Slowest relaxation of a stirred mixture of 4 species

N particles react by
2A ⇌ B + D, k = 12 forward, 27 back
A + B ⇌ 2C, k = 1 forward, 6 back
A + B ⇌ 2D, k = 4 forward, 6 back
B + C ⇌ 2C, k = 2 forward, 4 back
at rates k·nn′/N, or k·n(n − 1)/N for like reactants. Bound the master equation's least nonzero decay rate Δ, over all compositions, as N → ∞.

All bounds are rounded outwards (lower ones down, upper ones up). The percentage width comes from the printed bounds.

Write dp/dt = −Hp/N. Detailed balance holds at A:B:C:D = 3:2:1:2, so H is similar to a sum of positive terms hᵢⱼ, one for each pair of particles. Two particles: H = [[24,−27], [−24,27]] on AA,BD; H = [[5,0,−12,−12], [0,2,−8,0], [−1,−2,20,0], [−4,0,0,12]] on AB,BC,CC,DD; and H = 0 on any other pair. So a pair term has norm 51.

Upper bounds. The fractions obey a′ = −24a² − 5ab + 54bd + 6c² + 6d², b′ = 12a² − 5ab − 2bc − 27bd + 10c² + 6d², c′ = 2ab + 2bc − 16c², d′ = 12a² + 8ab − 27bd − 12d². Near an equilibrium, linear observables are eigenfunctions up to an error of order 1/√N, so each nonzero eigenvalue x of the linearized dynamics is at least Δ. Among the species present, its matrix is minus the Jacobian. For absent species it is instead minus the rate matrix of one such particle in that background, which counts as lost when a reaction leaves two of them. For example, by composition A:B:C:D,
0:1:0:0 has [[5,0,0,0], [0,0,0,0], [0,0,2,0], [0,0,0,27]], x(x − 2)(x − 5)(x − 27) = 0, so Δ ≤ 2.
3:2:1:2 has [[154,−93,−12,−132], [−62,71,−16,30], [−4,−8,28,0], [−88,30,0,102]]/8, x(32x³ − 1420x² + 12291x − 27420) = 0, so Δ ≤ 3.626.

Lower bounds. H² sums products of pair terms that coincide (≥ 0), share one particle (T) or are disjoint (R ≥ 0). If T + tR ≥ κH for n particles and some fixed t, averaging over the n-subsets of N particles gives T + tR(n − 3)/(N − 3) ≥ κH(N − 2)/(n − 2). For large N the left side is at most H², so Δ ≥ κ/(n − 2). For n = 3, κ is the least generalized eigenvalue away from the zero mode. On the classes of connected states on which H acts:
AAA,AAC,ABD,BCD,CCD,DDD: H = [[72,0,−27,0,0,0], [0,24,0,−27,0,0], [−72,0,32,0,−12,−36], [0,−24,0,29,−8,0], [0,0,−1,−2,20,0], [0,0,−4,0,0,36]], T = [[3456,0,−1431,0,324,972], [0,0,0,−54,216,0], [−3816,0,1662,0,−324,−1836], [0,−48,0,108,−216,0], [72,48,−27,−54,0,0], [288,0,−204,0,0,864]], (κ² − 54)(κ³ − 72κ² + 1017κ + 648) = 0, κ = −3√6
the 12 states connected to AAB: κ = −12.69
That proves nothing.

Lower bounds on Δ as n grows. Knabe's version uses only the n-particle gap ε and the pair term's norm, and the other columns are κ/(n − 2):
n | largest matrix | gap ε of H ≥ | Knabe (ε − 51)/(n − 2) | t = 0 | t = 1 | t = 100 | seconds
3 | 12 | 0.1419 | none | fails (≈ −13) | fails (≈ −13) | fails (≈ −13) | 0.01
4 | 34 | 0.1947 | none | fails (≈ −7.6) | fails (≈ −6.8) | fails (≈ −2.4) | 0.01
5 | 55 | 0.4876 | none | fails (≈ −4.4) | fails (≈ −2.7) | 0.0673 | 0.03
7 | 119 | 1.381 | none | fails (≈ −2.1) | fails (≈ −1.1) | 1.947 | 0.04
10 | 285 | 3.493 | none | fails (≈ −1.2) | fails (≈ −0.36) | 1.972 | 0.3

So 1.972 ≤ Δ ≤ 2, a width of 1.4% of the upper bound. A worst state (uncertified) at n = 10, t = 100 has mean composition ≈0:90:10:≈0%, against 0:100:0:0% for the best equilibrium above.